H in a magnetic field of 5 and in a tube of radius 1.5, m = −1: finding a lower bound with a short, complete proof

An electron moves at distance r from a charge 1 fixed at the origin, and at distance ρ from the z axis. A magnetic field of strength 5 is parallel to z. In the symmetric gauge, and with spin left out, it adds 5²/8 times the squared distance from the axis, and 5/2 times the angular momentum about it. A hard wall confines it to ρ ≤ 1.5. E is the lowest level with angular momentum −1 about the z axis. In atomic units
  H = −∇²/2 + V, with V = −1/r − 5/2 + 25ρ²/8.
A large variational calculation gives E ≈ 1.97447 (computed). The task is to prove a lower bound without a basis set.

The configurations are 0 ≤ ρ ≤ r with ρ ≤ 1.5. The lowest state is unique and has no nodes beyond those that its symmetry forces, so it is χ times a function of r and ρ, where χ = x − iy. As ∇²χ = 0, ∇²(χf) = χΔf, where Δf = ∇²f + 2∇χ·∇f/χ. Then
  |∇r|² = 1, |∇ρ|² = 1, ∇r·∇ρ = ρ/r, Δr = 4/r, Δρ = 3/ρ.

The local energy of φ = χ exp(−S) is
  W = Hφ/φ = V + ΔS/2 − |∇S|²/2.
For any state ψ of this form, integration by parts gives ⟨ψ|H − W|ψ⟩ = ∫|∇ψ − ψ∇φ/φ|²/2 ≥ 0, so E ≥ inf W (Barta's inequality). Here S must be finite inside the region. It may have cusps, but no kink across a surface, which would add a delta function to W. To be checked by hand, the proof must be short, so allow at most 30 terms in the numerator of W minus a constant, as one fraction in r and ρ. Limits are for ε → 0⁺. Proved bounds are rounded outwards.

A beam search adds simple terms to S one at a time, within that limit, with constants sized from the variational calculation. At each step it keeps up to three forms of S, judged by their gap to the computed E and the length of the numerator, and in all it tries about 110. The steps below retrace the winning form, and show in hindsight that all but the last fall short of the final bound. Each new term is compared with others that are picked afterwards, from those that do clearly worse, or from the best few of those that are too long for the search.

Start with S = αr + β ln(2.25 − ρ²), for which
  W = (2α − 1)/r − α²/2 − 5/2 + 25ρ²/8 − 4β/(2.25 − ρ²) + 2αβρ²/(r(2.25 − ρ²)) − 2(β² + β)ρ²/(2.25 − ρ²)².
A search over simple configurations finds a few that bound inf W from above.
  At r = 2 − ε, ρ = 1.5 − ε (at the wall, at 49° to the axis), ε²W tends to C₁ = −β²/2 − β/2, which must not be negative.
  At r = 1/ε, ρ = 0 (far away, along the axis), W tends to W₁ = −α²/2 − 16β/9 − 5/2.
So inf W ≤ W₁ + 2C₁ = −α²/2 − β² − 25β/9 − 5/2 = −185/324 − α²/2 − (18β + 25)²/324. Whatever the coefficients, that is at most −0.5.

Some candidates for a term γf, with all the coefficients optimized (computed):
  f | terms in the numerator | best γ | inf W
  ln(2 + ρ) | 17 | 1.8 | 1.27
  ρ²/(0.5 + r)² | 34 | no gain (meaning under about 1% of what is left to gain)
  ρ³/r² | 22 | no gain
  ρ² | 8 | 0.80 | 1.67
  ρ²/r | 16 | 1.2 | −0.72
The winning form has f = ρ², for which Δf = 8, so that S = αr + β ln(2.25 − ρ²) + γρ².
The optimum has α ≈ 0.572, β ≈ −0.640 and γ ≈ 0.798. To leave room to round the coefficients, aim for E ≥ 1.63. No short proof of that is found, so settle for E ≥ 1.5. The best bound proved along the way is E ≥ 1.63, with S = 11r/20 − 13 ln(2.25 − ρ²)/20 + 4ρ²/5, but its proof is not short enough to check by hand.

Round the coefficients to fractions one at a time, optimizing the rest again. Repeat with larger denominators, and keep the shortest proof found. With S = 3r/5 − 3 ln(2.25 − ρ²)/5 + 4ρ²/5,
  ∂S/∂r = 3/5
  ∂S/∂ρ = 8ρ/5 + 6ρ/(5(2.25 − ρ²)) = 32ρ(3 − ρ²)/(5(9 − 4ρ²))
  ΔS = 12/(5r) + 32/5 + 24/(5(2.25 − ρ²)) + 12ρ²/(5(2.25 − ρ²)²)
Multiply W − 1.5 by D = 200r(9 − 4ρ²)², which is positive, one part at a time:
  D(V − 1.5) = −16200 − 64800r + 14400ρ² + 108225rρ² − 3200ρ⁴ − 57800rρ⁴ + 10000rρ⁶
  DΔS/2 = 19440 + 69120r − 17280ρ² − 49920rρ² + 3840ρ⁴ + 10240rρ⁴
  D|∇S|²/2 = 36r(9 − 4ρ²)² + 768ρ²(3 − ρ²)(9 − 4ρ²) + 4096rρ²(3 − ρ²)²
    = 2916r + 20736ρ² + 34272rρ² − 16128ρ⁴ − 24000rρ⁴ + 3072ρ⁶ + 4096rρ⁶
  N = D(W − 1.5) = 3240 + 1404r − 23616ρ² + 24033rρ² + 16768ρ⁴ − 23560rρ⁴ − 3072ρ⁶ + 5904rρ⁶
Put r = 3v/2 + w and ρ = 3v/2, with 0 ≤ v ≤ 1 and w ≥ 0. Then
  8N = 25920 + 16848v + 11232w − 425088v² + 648891v³ + 432594v²w + 679104v⁴ − 1431270v⁵ − 954180v⁴w − 279936v⁶ + 807003v⁷ + 538002v⁶w
    = 23463v(1 − v²)(2 − 5v + 3v²)² + 30000v⁵(4 − 5v)² + 20v²(1000w + 421v²)(3 − 4v²)² + 6480(2 − 5v + 3v²)² + 32w(1 − v)(351 + 351v + 3820v²) + 2v³(1 − v)²(273499w + 86057vw + 96978v³) + 2v²(1 − v)³(70793w + 15867v² + 225858v³ + 11472v²w + 3824v³w) + 108v(1 − v)⁶(487 + 1111v) + 3052v⁸ + 7648v⁸w
In the final forms, every term is a product of squares and of factors that are nonnegative in the allowed ranges, so W ≥ 1.5 everywhere, and E ≥ 1.5.